Weighted clusters for the spin-1/2 Heisenberg model on the Shastry–Sutherland lattice with centred triangles, J = (1, 1, 1, 1)

Spins 1/2 sit on the infinite Shastry–Sutherland lattice with centred triangles. Its 2D cell has eight sites (A1 to A4, B1 to B4), and A2(0,−1) is A2 shifted by (0,−1) cells. Each cell's 22 bonds form four symmetry classes:
class 1, J₁ = 1: A1–A2, A1–A2(0,−1), A1–A3, A1–A3(1,0), A2–A4, A2–A4(1,0), A3–A4, A3–A4(0,−1) (making a connected net)
class 2, J₂ = 1: A1–A4, A2–A3(1,1) (making dimers)
class 3, J₃ = 1: A1–B3, A2–B1, A3–B2, A4–B4 (spokes, making dimers)
class 4, J₄ = 1: A1–B1, A1–B2, A2–B3(0,1), A2–B4(1,0), A3–B3(−1,0), A3–B4(0,−1), A4–B1, A4–B2 (spokes, making squares)
H = Σ J Sᵢ·Sⱼ counts each bond once, with ħ = 1. Bound the ground-state energy per site, e.

Bounds are rounded outwards (lower ones down, upper ones up), and a tiny safety margin can shift even round values. Gaps and percentages come from the printed numbers.

Let c₁, c₂, c₃, c₄ be the means of ⟨S·S⟩ over each class. Then e = c₁ + 0.25 c₂ + 0.5 c₃ + c₄. Adding angular momenta shows 4c₁ + 2c₄ ≥ −2 on a six-arm star (A1, A2, A3, B1, B2, A2(0,−1), A3(1,0)), c₁ + c₃ + c₄ ≥ −3/4 on a triangle (A1, A2, B1), 2c₁ + c₂ ≥ −3/4 on a triangle (A1, A3, A4) and c₂ + 2c₄ ≥ −3/4 on a triangle (A1, A4, B1). Multiplying by 1/12, 0.5, 1/12 and 1/6 and summing gives e ≥ −0.7292.

Any state bounds e from above. These repeat a unit along the given cell vectors, perhaps with commuting or disjoint gates on top, so that interval arithmetic can evaluate them on the infinite lattice.
optimized unit | repeated by | e ≤
eight unentangled spins | (1,0) (0,1) | −0.3125 + 10⁻⁶
eight spins with 22 commuting gates exp(−iθSᶻSᶻ), one a bond, in local axes | (1,0) (0,1) | −0.4523
one 16-site cluster | (1,1) (1,−1) | −0.4549
one 16-site cluster joined by three 4-site gates | (1,1) (1,−1) | −0.4771

For Anderson's cluster bound, spread one cell's total couplings, 8 for c₁, 2 for c₂, 4 for c₃ and 8 for c₄, over the matching terms in a cluster, to make an operator W. Averaged over its symmetry copies, ⟨W⟩ = 8e in the ground state, so e ≥ λ/8 for its lowest eigenvalue λ. The weights can be tuned, and other terms added with weights that cancel over equivalent places, since neither changes that average. These are six of 50 clusters tried with tuned weights, each the best trade-off of bound and simplicity in its size range, except IV, picked as a weaker contrast:
I, a class-2 bond with four of its ten neighbours: A1, A4, B1, B2, A2, A3
II, a triangle with five of its eleven neighbours: A1, A2, B1, A4, B2, A3, B3, A3(1,0)
III, A1 with its eight neighbours and two further sites: A1, B3, A4, A2(0,−1), A3(1,0), B4(1,−1), B1, B2, A4(1,−1), A2, A3
IV, a class-1 square with eight of its 16 neighbours: A1, A2, A4(1,0), A3(1,0), B1, B3, B2(1,0), B4(1,0), A4, A1(1,0), A2(0,−1), A3(1,1)
V, A1 with its eight neighbours and four further sites: A1, B3, A4, A2(0,−1), A3(1,0), B4(1,−1), B1, B2, A2, A3, B4, A2(−1,0), A3(0,1)
VI, a class-2 bond with its ten neighbours and four further sites: A1, A4, B1, B2, A2, A3, B3, B4, A2(−1,0), A2(0,−1), A3(1,0), A3(0,1), B3(−1,1), B4(1,−1), A1(−1,1), A4(1,−1)

The table has certified lower bounds on e, with the number of free weights in brackets. The gap is from a row's best bound to the best trial state's energy, relative to that energy's magnitude, 0.4771.
cluster | sites | bonds by class | equal weights | tuned weights | added pair terms | added four-site terms | gap | seconds
I | 6 | 4+1+2+4 | −0.5626 | none free | none free | none free | 18% | <0.1
II | 8 | 5+1+3+5 | −0.6050 | −0.5417 (10) | −0.5417 (13) | −0.5388 (69) | 13% | 0.4
III | 11 | 8+2+4+8 | −0.5484 | −0.5161 (9) | −0.5129 (13) | −0.5094 (48) | 6.8% | 5
IV | 12 | 8+4+4+8 | −0.6552 | −0.6208 (2) | −0.6143 (3) | −0.6127 (9) | 28% | 0.8
V | 13 | 8+3+4+10 | −0.5917 | −0.5125 (11) | −0.5117 (22) | not run | 7.3% | 4
VI | 16 | 12+3+6+12 | −0.5445 | −0.5102 (7) | −0.5085 (11) | not run | 6.6% | 26
On VI, tuned weights close 51% of the gap from −0.5445 and added pair terms 2.5%. The 11 sites of III beat the 12 of IV by 0.1033.

Number the sites of V from 1 to 13. Each row's terms share its weight evenly.
for | terms | equal weight | mean in a ground state of that W | tuned weight
c₁ | 1–4, 1–5 | 2 | −0.424 | 1.991
c₁ | 1–9, 1–10 | 2 | −0.125 | 2.554
c₁ | 3–9, 3–10 | 2 | −0.019 | 2.05
c₁ | 3–12, 3–13 | 2 | −0.470 | 1.405
c₂ | 1–3 | 2/3 | −0.150 | 1.297
c₂ | 4–5 | 2/3 | 0.250 | 0.487
c₂ | 12–13 | 2/3 | 0.250 | 0.216
c₃ | 1–2 | 1 | 0.209 | 0.748
c₃ | 3–11 | 1 | 0.235 | 0.509
c₃ | 7–9, 8–10 | 2 | −0.716 | 2.743
c₄ | 1–7, 1–8 | 1.6 | 0.096 | 3.733
c₄ | 2–4, 2–5 | 1.6 | −0.369 | 0.598
c₄ | 3–7, 3–8 | 1.6 | 0.002 | 3.082
c₄ | 4–6, 5–6 | 1.6 | −0.418 | 0.29
c₄ | 11–12, 11–13 | 1.6 | −0.500 | 0.297
Equal weights let c₄ be −0.500 on 11–12 but 0.096 on the equivalent 1–7. Tuning gives these two terms the weights 0.15 and 1.9, and both means become −0.359 in a mixture of the tuned W's lowest states. For total Sᶻ = 1/2, 3/2, 5/2, 7/2, 9/2, W's lowest levels are −4.0997, −4.0996, −4.0996, −4.0943, −3.8207, and no other sector goes below the least of them. With these rounded weights, interval Cholesky factorization proves W ≥ −4.0997, so e ≥ −0.5125.

That optimum still tells apart operators that the lattice makes equivalent. Added terms equalize the set below, the best of up to four tried, using one of the eleven further free weights.
added terms | mean beforehand | weight
S·S on 2–12, 2–13 | −0.158 | −0.0197
S·S on 4–11, 5–11 | −0.093 | 0.0197
The 15 earlier weights are now 2.0204, 2.5602, 2.0294, 1.39, 1.3033, 0.475, 0.2217, 0.7779, 0.4976, 2.7245, 3.7498, 0.5855, 3.0648, 0.3003, 0.2996. With this rounding, W ≥ −4.0986, so e ≥ −0.5124, a gain of 0.0001. The table's −0.5117 comes from a separate certificate, with all 22 free weights tuned to seven decimals.

The best lower bound is the table's entry for VI with added pair terms, whose certificate isn't printed. So −0.5085 ≤ e ≤ −0.4771, which is 0.1646 to 0.1960 below the unentangled state's −0.3125. Diagonalizing 16 sites with periods (1,1) (1,−1) gives an uncertified −0.4991.
uncertified mean | optimum of cluster VI | best trial state | difference × coefficient in e
c₁ | −0.2265 | −0.1933 | 0.0332
c₂ | 0.2071 | 0.2274 | 0.0051
c₃ | 0.1184 | 0.1343 | 0.0080
c₄ | −0.3929 | −0.4078 | −0.0149
The last column adds up to 0.0314, which is cluster VI's gap.

Retuning cluster V, without added terms, at other values of J₃ gives these bounds, beside its uncertified means:
J₃ | e ≥ | c₁ | c₂ | c₃ | c₄
0.25 | −0.5866 | −0.28 | 0.22 | 0.23 | −0.39
0.5 | −0.5582 | −0.27 | 0.23 | 0.22 | −0.40
0.75 | −0.5312 | −0.26 | 0.23 | 0.21 | −0.41
1.25 | −0.5305 | −0.10 | −0.11 | −0.35 | −0.18
1.5 | −0.5939 | −0.02 | −0.19 | −0.62 | −0.06
2 | −0.7665 | −0.001 | −0.13 | −0.72 | −0.01
Used as a trial state at another J₃, the original ground state has energy e + (0.5 c₃)(J₃ − 1), which can't be below that row's bound. Since e ≤ −0.4771, J₃ = 1.25 gives c₃ ≥ (−0.5305 + 0.4771)/0.125 ≥ −0.428.